Magnetization curves of an Ising model on the half-garnet lattice, with J₁, J₂ and J₃

The infinite half-garnet lattice has sites (3,0,−2), (2,1,0), (−2,3,0), (0,2,1), (1,0,2), (0,−2,3), repeated with periods (4,4,4), (4,−4,4) and (−4,4,4), with metric R² = x² + y² + z². Each site has a spin σ = ±1, and H = Σ J σᵢσⱼ, counting each pair once, with couplings labelled by symmetry class.

class | R² | example | pairs per site
1 | 6 | (2,1,0) to (0,2,1) | 2
2 | 20 | (2,1,0) to (−2,3,0) | 2
3 | 22 | (−2,3,0) to (1,0,2) | 2

Bound the least energy per site E₀ at each magnetization M from 0 to 1, for (J₁, J₂, J₃) = (5, −2, 3), (−3, 1, 1) and (−5, 2, 4).

With spatial averages M = ⟨σ⟩ and C = ⟨σᵢσⱼ⟩, the energy per site is E = 2J₁C₁ + 2J₂C₂ + 2J₃C₃. An inequality that holds in every state of a small cluster can be averaged over all the cluster's symmetry images. That makes it a linear constraint on these moments in any configuration, periodic or not. Below, a, b, c, … are the values on a cluster's sites, in order, and brackets give the classes of their pairs. Coexisting domains of two structures attain the chord between their points (M, E). Kanamori's method proves a chord to be E₀ by writing E minus the chord as a sum of nonnegative terms.

For (5, −2, 3), E = 10C₁ − 4C₂ + 6C₃. A search of periodic cells suggests these structures, with moments (M, C₁, C₂, C₃):
I: σ = +1 only where z ≡ 1 mod 2 (6-site cell); (−1/3, −1/3, 1, −1/3); E = −28/3
II: σ = −1 only where y ≡ 1 mod 2 (6-site cell); (1/3, −1/3, 1, −1/3); E = −28/3
III: σ = +1 everywhere; (1, 1, 1, 1); E = 12

On the triangle a (2,1,0), b (−2,3,0), c (1,0,2) [ac in class 1; ab in 2; bc in 3], ⟨(b+c−a)²⟩ = 3 − 2C₁ − 2C₂ + 2C₃ ≥ 1, as the sum is odd, so L₁ = 1 − C₁ − C₂ + C₃ ≥ 0.
On the triangle a (3,0,−2), b (2,1,0), c (0,2,1) [ab, bc in 1; ac in 3], (a+b+c)² ≥ 1 gives L₂ = 1 + 2C₁ + C₃ ≥ 0.
Chord I–II is exact, as E + 28/3 = (2/3)L₁ + (16/3)L₂ + (10/3)(1 − C₂) ≥ 0.
On (−2,3,0), (1,0,2) [in class 3], L₃ = ⟨(1−a)(1−b)⟩ = 1 − 2M + C₃ ≥ 0.
On (2,1,0), (0,2,1) [in class 1], L₄ = ⟨(1−a)(1−b)⟩ = 1 − 2M + C₁ ≥ 0.
Chord II–III is exact, as E − (32M − 20) = 6L₃ + 10L₄ + 4(1 − C₂) ≥ 0.

So in a field, with energy E − hM, M = 1/3 for 0 < h < 32 and M = 1 for h > 32. A linear program at fixed M also bounds E₀, starting from the range that the one-site moment leaves each term alone (Fréchet's inequalities). At the M of II these already give E₀ ≥ −28/3, which it attains. The L add nothing there.

For (−3, 1, 1), E = −6C₁ + 2C₂ + 2C₃. The candidates are:
IV: σ = +1 only where 3x + 4z ≡ 0, 1, 5, 10, 12, 14, 19, 23 mod 24 (36-site cell); (−1/3, 1/3, −1/3, −1/3); E = −10/3
V: σ = −1 only where 3x + 4z ≡ 0, 1, 5, 10, 12, 14, 19, 23 mod 24 (36-site cell); (1/3, 1/3, −1/3, −1/3); E = −10/3
III: M = 1, E = −2

On the sites of L₂, (a−b+c)² ≥ 1 gives L₅ = 1 − 2C₁ + C₃ ≥ 0.
On (2,1,0), (−2,3,0), (0,2,1) [ac, bc in 1; ab in 2], (a+b−c)² ≥ 1 gives L₆ = 1 − 2C₁ + C₂ ≥ 0.
On a (3,0,−2), b (4,2,−1), c (2,1,0), d (0,2,1), e (1,0,2) [ab, ac, bc, cd, ce, de in 1; ae, bd in 2; ad, be in 3], ⟨(a+b−c+d+e)²⟩ = 5 − 4C₁ + 4C₂ + 4C₃ ≥ 1, so L₇ = 1 − C₁ + C₂ + C₃ ≥ 0.
Chord IV–V is exact, as E + 10/3 = (4/3)L₅ + (4/3)L₆ + (2/3)L₇ ≥ 0.
Chord V–III is exact, as E − (2M − 4) = L₃ + L₅ + 2L₆ ≥ 0.
So M = 1/3 for 0 < h < 2 and M = 1 for h > 2. At M = 1/3 the linear program's bound, with Fréchet's inequalities always kept, drops from −10/3 to −34/9 without L₅ and −14/3 without L₆. No other single L matters there.

For (−5, 2, 4), E = −10C₁ + 4C₂ + 8C₃. The candidates are:
VI: σ = +1 only at (1,0,−6), (0,−2,−5), (2,−1,−4), (−5,0,−2), (6,3,0), (0,2,1), (1,0,2), (−1,4,2), (0,−2,3), (0,2,9), with periods (0,8,0), (8,0,−8), (4,4,12) (24-site cell); (−1/6, 1/6, −1/6, −2/3); E = −23/3
VII: σ = −1 only at (1,0,−6), (0,−2,−5), (2,−1,−4), (−5,0,−2), (6,3,0), (0,2,1), (1,0,2), (−1,4,2), (0,−2,3), (0,2,9), with periods (0,8,0), (8,0,−8), (4,4,12) (24-site cell); (1/6, 1/6, −1/6, −2/3); E = −23/3
V: M = 1/3, E = −22/3
III: M = 1, E = 2

On a (0,2,1), b (−3,4,−2), c (−6,1,0), d (−4,−2,−3), e (−2,−5,0), f (1,−8,2), g (4,−6,−1), k (6,−3,−4), l (3,0,−2) [ab, bc, cd, de, ef, fg, gk, kl, la in class 3], one of a ≠ b, b ≠ c, c ≠ d, d ≠ e, e ≠ f, f ≠ g, g ≠ k, k ≠ l, l ≠ a must fail. Their failure rates obey 9(1 + C₃)/2 ≥ 1, or L₈ = 7 + 9C₃ ≥ 0.
Chord VI–VII is not proved: E + 70/9 = 3L₅ + 4L₇ + (1/9)L₈ ≥ 0 falls 1/9 short.
Chord VII–V is exact, as E − (2M − 8) = L₃ + 3L₅ + 4L₇ ≥ 0.
Chord V–III is exact, as E − (14M − 12) = 7L₃ + L₅ + 4L₆ ≥ 0.
So M = 1/3 for 2 < h < 14 and M = 1 for h > 14. This leaves out the structures next to an unproved chord. At M = 1/6 the linear program's bound drops from −23/3 to −9 without L₅ and −29/3 without L₇. No other single L matters there.

The searches whose results were kept took 0.04 s, with candidate clusters and inequalities already listed.